Local-energy lower bounds in the singlet M = 0⁺ sector of charges −1, −1, +3 with masses 1, 1, 6 in a plane

Particles 1, 2 and 3 have charges −1, −1, +3 and masses 1, 1, 6, and move in a continuous plane, with 1/r potentials. The first two are identical, with spin ½. With ħ = 1,
H = p₁²/2 + p₂²/2 + p₃²/12 − 3/r₁ − 3/r₂ + 1/r₁₂,
where r₁ and r₂ are measured from particle 3 and p₃ = −p₁ − p₂.
The singlet M = 0⁺ sector has angular momentum 0, even parity under reflection and symmetry in the positions of 1 and 2. Its continuum starts at E∞ = −108/7, the 1s energy of the pair (1, 3), whose reduced mass is 6/7. Bound the bottom E₁ of its spectrum from below without knowing any higher level, with gaps relative to the binding energy B = E∞ − E₁.

Bounds and the final range are rounded outwards (lower ends down, upper ends up). Gaps come from the printed numbers.

Barta's inequality. Take φ = exp(−S), which needn't be normalizable. Writing ψ = φf gives ⟨H⟩ = ∫ |φ|² Σᵢ|∇ᵢf|²/(2mᵢ) + ⟨Hφ/φ⟩, so E₁ is at least the infimum of the local energy Hφ/φ = V + Σᵢ(ΔᵢS − |∇ᵢS|²)/(2mᵢ). The poles of the potential V cancel if S's slope in each distance is exactly that pair's reduced mass times its attraction, divided by ½ (in a plane), here (6/7) × 3/0.5 and −0.5 × 1/0.5. That gives S₀ = (36/7)r₁ + (36/7)r₂ − r₁₂ and, with θᵢ the angle at particle i,
Hφ/φ = −223/7 + (36/7) cos θ₁ + (36/7) cos θ₂ − (216/49) cos θ₃.
This is least on a straight line, since a stationary triangle would need all three cosines' coefficients to share a strict sign. With particle 1, 2 or 3 in the middle it is −1777/49, −1777/49 or −841/49, so E₁ ≥ −1777/49. Dropping the repulsion and p₃² gives −36, which is better. From above, 145 Hylleraas terms give E₁ ≤ −25.2858, which sets the scale B ≈ 9.857.

Cubic corrections. Take S = S₀ + P/(ℓ² + r₁² + r₂²) with ℓ = 0.5, where the cubic P leaves those slopes unchanged wherever two particles meet. Hφ/φ is concave in P, so the best P solves a convex problem. Its terms were dropped one at a time, always the one least missed on a sample of triangles. The table admits them in the reverse order, and gives the best bound so far:
term added | E₁ ≥ | gap/B
r₁₂² | −1777/49 | 1.1
(r₁³ + r₂³) | −31.23 | 0.60
(r₁ + r₂)(r₁r₂ − r₁₂²) | −29.82 | 0.46
r₁₂³ | −29.81 | 0.46
[r₁r₂(r₁ + r₂ − r₁₂) + r₁₂(r₁² + r₂²)/2] | −29.09 | 0.39
(r₁² + r₂²) | −29.05 | 0.38
With all the terms, ℓ = 0.07 gives −31.17, ℓ = 0.2 gives −29.68 and ℓ = 1 gives −29.72.

Certificates. Clearing denominators turns Hφ/φ − E into a polynomial of degree 11, and its Bernstein coefficients are checked to be nonnegative on boxes of size and shape that cover all triangles, however large. With P's coefficients rounded, which can cost a little,
P = 0.62r₁₂² − 1.9(r₁³ + r₂³) proves E₁ ≥ −31.3;
P = 0.53r₁₂² − 0.87(r₁³ + r₂³) − 0.22(r₁ + r₂)(r₁r₂ − r₁₂²) proves E₁ ≥ −29.89;
P = 0.53r₁₂² − 1.6(r₁³ + r₂³) − 0.62r₁₂³ − 0.86(r₁ + r₂)(r₁r₂ − r₁₂²) + 1.2[r₁r₂(r₁ + r₂ − r₁₂) + r₁₂(r₁² + r₂²)/2] proves E₁ ≥ −29.16. On a few triangles, the local energy of S₀ compares as follows with that for the last P, whose three parts use the unrounded slopes:
r₁, r₂, r₁₂ | Hφ/φ for S₀ | S's three slopes | V | terms linear in S | quadratic term | Hφ/φ
0.2, 0.4, 0.2 | −36.3 | 5.04, 4.00, −0.182 | −17.5 | 20.0 | −27.7 | −25.2
0.2, 1, 0.8 | −36.3 | 5.32, 3.21, 0.312 | −16.8 | 18.0 | −24.8 | −23.6
0.4, 0.6, 0.8 | −22.7 | 4.68, 3.69, 0.374 | −11.3 | 7.6 | −22.5 | −26.2
0.4, 2, 2 | −26.7 | 5.46, 3.35, 0.0141 | −8.5 | 8.8 | −24.3 | −24.0
0.6, 0.8, 1 | −24.7 | 4.54, 3.72, 0.306 | −7.8 | 4.9 | −21.9 | −24.8
0.8, 1, 0.2 | −36.3 | 4.81, 4.08, −0.587 | −1.8 | 3.3 | −27.2 | −25.7

What holds the cubic bound down at ℓ = 0.5. The dual optimum (uncertified) is a distribution over the triangles where Hφ/φ is least, here with r₁ ≤ r₂. Each row merges nearby triangles and shows the heaviest:
weight | r₁, r₂, r₁₂
42% | 0.288, 0.288, 0.511
25% | ≈ 0, 0.207, 0.207 (flat)
18% | 0.110, 0.110, ≈ 0 (flat)
15% | infinitely large, as 0.16 : 1.00 : 0.84 (flat)
< 1% | all others

Higher degrees. Take S = S₀ + P/(ℓ² + r₁² + r₂²)ⁿ, with P of degree 2n + 1 and ℓ from a coarse scan:
n | coefficients | ℓ | E₁ ≥ | gap/B | seconds
1 | 6 | 0.5 | −29.05 | 0.38 | 0.7
2 | 23 | 0.3 | −26.02 | 0.074 | 2
3 | 55 | 0.2 | −25.466 | 0.018 | 10
4 | 106 | 0.1 | −25.3731 | 0.0089 | 50
So −25.3731 ≤ E₁ ≤ −25.2858. The binding energy lies between 9.8572 and 9.9446.